Temple and Lehmann bounds for a sum of two powers in the s wave

In the continuum in three dimensions, H = −∇² + V(r) (ħ = 1, mass ½), with V(r) = r^(5/2) + 0.2r. Bound the lowest level E with ℓ = 0, using N-term polynomials in r times r e^(−1.5r) or in r² times r e^(−0.6r²) as reduced radial functions. Errors are relative to the kinetic energy.

Bounds are rounded outwards (lower ones down, upper ones up), and Temple's parameter ρ is rounded down. Errors and the gap come from the printed numbers.

Temple's bound, E ≥ ⟨H⟩ − σ²/(ρ − ⟨H⟩) with σ² = ⟨H²⟩ − ⟨H⟩², follows from (H − E)(H − ρ) ≥ 0. It needs a ρ above ⟨H⟩ and no higher than the rest of this sector's spectrum. Interval arithmetic shows V ≥ −0.704 + 1.6641r². That harmonic potential, a constant plus b²r² with b = 1.29, adds b(4n + 3) to that constant for n nodes. It therefore has its second level at −0.704 + 1.29·7 ≈ 8.326, so take ρ = 8.326. For reference, node counting gives 3.44758590 < E < 3.44758592, with a kinetic energy near 1.85. The tables give the N-term Ritz upper bound, that state's variance and Temple bound, and Lehmann's lower bound. Brackets give errors from the middle of the node count's interval.

For u = r e^(−1.5r), Hu/u = 3/r − 2.25 + 0.2r + r^(5/2). ⟨1/r⟩ = 3/2 = 1.5, ⟨r⟩ = 1 and ⟨r^(5/2)⟩ = 35√3 √π/64 ≈ 1.67890, so ⟨H⟩ ≈ 4.12890. The square is 9/r² − 13.5/r + 6.2625 − 0.9r + 6r^(3/2) + 0.04r² − 4.5r^(5/2) + 0.4r^(7/2) + r⁵, so ⟨H²⟩ ≈ 40.500 − 20.250 + 6.263 − 0.900 + 6.716 + 0.053 − 7.555 + 1.231 + 10.370 ≈ 36.43 and σ² ≈ 19.38. Temple subtracts 19.38/4.197 ≈ 4.618.
With u normalized and ru added, the matrices of 1, H and H² are S ≈ [[1, 1], [1, 1.33333]], H ≈ [[4.1289, 4.09464], [4.09464, 8.11339]] and G ≈ [[36.4279, 21.1939], [21.1939, 97.1695]]. From the unrounded entries, Ritz's equation is λ² − 16.2879λ + 50.1997 ≈ 0. Lehmann's bound, the best Temple bound in the span, is the root below ρ of det(G − ρH − λ(H − ρS)), here λ² − 44.6685λ + 19.6919 ≈ 0.
N | Ritz | its σ² | its Temple bound | Lehmann
1 | 4.13 (37%) | 19.38 | −0.49 (213%) | −0.49 (213%)
2 | 4.13 (37%) | 19.0 | −0.40 (208%) | 0.44 (163%)
3 | 3.64 (10%) | 5.34 | 2.50 (51%) | 2.97 (26%)
4 | 3.499 (2.8%) | 3.68 | 2.73 (39%) | 3.26 (10%)
6 | 3.473 (1.4%) | 1.83 | 3.09 (19%) | 3.356 (5.0%)
8 | 3.4511 (0.19%) | 0.547 | 3.33 (6.4%) | 3.427 (1.1%)
At N = 8 (60 ms), the Ritz state's innermost 1% of probability carries 80% of σ², and its outermost 1% carries 8%.

For u = r e^(−0.6r²), Hu/u = 3.6 + 0.2r − 1.44r² + r^(5/2). ⟨r⟩ = √30/(3√π) ≈ 1.03006, ⟨r²⟩ = 5/4 = 1.25 and ⟨r^(5/2)⟩ ≈ 1.44498, so ⟨H⟩ ≈ 3.450992. The square is 12.96 + 1.44r − 10.328r² + 7.2r^(5/2) − 0.576r³ + 0.4r^(7/2) + 2.0736r⁴ − 2.88r^(9/2) + r⁵, so ⟨H²⟩ ≈ 12.9600000 + 1.4832929 − 12.9100000 + 10.4038506 − 0.9888620 + 0.8362988 + 5.4000000 − 9.5368630 + 4.2919356 ≈ 11.939653 and σ² ≈ 0.03031. Temple subtracts 0.03031/4.875 ≈ 0.006217.
Adding r²u gives S ≈ [[1, 1.25], [1.25, 2.60417]], H ≈ [[3.45099, 4.40477], [4.40477, 14.644]] and G ≈ [[11.9397, 16.102], [16.102, 100.202]]. From the unrounded entries, Ritz's equation is λ² − 12.11433λ + 29.88915 ≈ 0. Lehmann's is λ² − 13.28867λ + 33.91652 ≈ 0.
N | Ritz | its σ² | its Temple bound | Lehmann
1 | 3.4510 (0.18%) | 0.0303 | 3.4447 (0.16%) | 3.4447 (0.16%)
2 | 3.4495 (0.10%) | 0.0200 | 3.4453 (0.12%) | 3.4457 (0.10%)
3 | 3.44774 (0.0083%) | 0.00250 | 3.44722 (0.020%) | 3.44724 (0.019%)
4 | 3.447592993 (0.00038%) | 0.0001561 | 3.447560 (0.0014%) | 3.447561 (0.0013%)
6 | 3.44758610 (0.000010%) | 6.12×10⁻⁶ | 3.4475848 (0.000060%) | 3.4475848 (0.000060%)
At N = 6 (70 ms), the Ritz state's innermost 1% of probability carries 3% of σ², and its outermost 1% carries 33%. The node count's ρ = 8.6 would take Lehmann's bound to 3.44758492 (0.000054%).

With ρ = 8.326, the tables give at best 3.4475848 ≤ E ≤ 3.44758610, a gap of 0.000070%.